E⊗e Jahn–Teller model with spin–orbit splitting and split frequencies: seventh level of a sector

A doublet (σz = ±1, σ₊ = σ₋† = |↑⟩⟨↓|) couples to the two circular components a and b of an untruncated vibration. In units of a's quantum,
H = a†a + 0.5b†b + 2.5σz + 0.4(aσ₊ + a†σ₋) + 0.4(b†σ₊ + bσ₋).
Enclose the seventh-lowest eigenvalue E among the states that H connects to |0,1,↓⟩ (no quanta in a, one in b).

Bounds are rounded outwards (lower ones down, upper ones up). Gaps come from the printed numbers.

aσ₊ annihilates |0,1,↓⟩, and b†σ₊ and a†σ₋ alternately generate |0,1,↓⟩, |0,2,↑⟩, |1,2,↓⟩, |1,3,↑⟩, |2,3,↓⟩, …. In this chain d(n) = ⟨n|H|n⟩ and β(n) = ⟨n−1|H|n⟩², counting sites from 0.
|j,j+1,↓⟩: d(2j) = j + 0.5(j+1) − 2.5 = 1.5j − 2, β(2j) = 0.16j.
|j,j+2,↑⟩: d(2j+1) = j + 0.5(j+2) + 2.5 = 1.5j + 3.5, β(2j+1) = 0.16(j+2).
Thus d = −2, 3.5, −0.5, 5, 1, 6.5, 2.5, 8, … and β = 0, 0.32, 0.16, 0.48, 0.32, 0.64, 0.48, 0.8, ….

For any weight q > 0, a link can lower the energy by at most qψ(n)² + (β/q)ψ(n−1)², by a completed square. So H ≥ diag R, with R(n) = d(n) − q(n) − β(n+1)/q(n+1) and q(0) = 0. For the tail, q(2j) = 0.25j and q(2j+1) = 0.64(j+2) give
R(2j) = 1.5j − 2 − 0.25j − 0.25 = 1.25j − 2.25,
R(2j+1) = 1.5j + 3.5 − 0.64(j+2) − 0.64 = 0.86j + 1.58.
Beyond site 13, R(n) ≥ R(14) = 6.5 ≥ x = 5.13, so there the pivots of H − x, eliminated inwards by p(n) = d(n) − x − β(n+1)/p(n+1), are at least q(n). From q(14) = 1.75, rounding down:
p(13): 7.37 − 1.12/1.75 → 6.73
p(12): 1.87 − 1.28/6.73 → 1.679
p(11): 5.87 − 0.96/1.679 → 5.298
p(10): 0.37 − 1.12/5.298 → 0.158
p(9): 4.37 − 0.8/0.158 → −0.694
p(8): −1.13 + 0.96/0.694 → 0.253
p(7): 2.87 − 0.64/0.253 → 0.34
p(6): −2.63 − 0.8/0.34 → −4.983
p(5): 1.37 + 0.48/4.983 → 1.466
p(4): −4.13 − 0.64/1.466 → −4.567
p(3): −0.13 + 0.32/4.567 → −0.06
p(2): −5.63 + 0.48/0.06 → 2.37
p(1): −1.63 − 0.16/2.37 → −1.698
p(0): −7.13 + 0.32/1.698 → −6.942
With six negative pivots, Sylvester's law of inertia allows at most six levels below x, so E ≥ 5.13.

Cutting the chain after site 13 can only raise each level (Ritz). At x = 5.132, rounding up:
p(13): 7.368 → 7.368
p(12): 1.868 − 1.28/7.368 → 1.695
p(11): 5.868 − 0.96/1.695 → 5.302
p(10): 0.368 − 1.12/5.302 → 0.157
p(9): 4.368 − 0.8/0.157 → −0.727
p(8): −1.132 + 0.96/0.727 → 0.189
p(7): 2.868 − 0.64/0.189 → −0.518
p(6): −2.632 + 0.8/0.518 → −1.087
p(5): 1.368 + 0.48/1.087 → 1.81
p(4): −4.132 − 0.64/1.81 → −4.485
p(3): −0.132 + 0.32/4.485 → −0.06
p(2): −5.632 + 0.48/0.06 → 2.368
p(1): −1.632 − 0.16/2.368 → −1.699
p(0): −7.132 + 0.32/1.699 → −6.943
Seven are negative, so E < 5.132.

Likewise, with more digits and enough sites to converge, for levels 1 to 8:
level | uncoupled | lower | upper
1 | −2 | −2.0588 | −2.0587
2 | −0.5 | −0.6254 | −0.6253
3 | 1 | 0.8106 | 0.8107
4 | 2.5 | 2.2489 | 2.2490
5 | 3.5 | 3.5934 | 3.5935
6 | 4 | 3.6892 | 3.6893
7 | 5 | 5.1313 | 5.1314
8 | 5.5 | 5.1562 | 5.1563
Levels 7 and 8 stay at least 0.0248 apart.

Levels 6 to 8 have the mean spacing D ≈ 0.734. Each row is a separate certificate, whose pivots keep more digits than the worked ones.
last site kept | lower (pivots) | upper (chain cut there) | gap/D | time
6 | 2.75 (tail) | 6.73 | 5.4 | 3 ms
7 | 2.75 (tail) | 6.72 | 5.4 | 3 ms
9 | 4.00 (tail) | 5.16 | 1.6 | 3 ms
11 | 5.128 | 5.151 | 0.031 | 3 ms
14 | 5.1313930 | 5.1314015 | 1.2e-5 | 4 ms
16 | 5.1313959567 | 5.1313959664 | 1.3e-8 | 4 ms
(tail): set by the least R further out.

The uncertified eigenvector's largest weights are 90.7% on |5,6,↓⟩, 3.6% on |5,7,↑⟩ and 2.8% on |4,6,↑⟩, with ⟨a†a⟩ ≈ 4.97, ⟨b†b⟩ ≈ 6.03 and ⟨σz⟩ ≈ −0.868.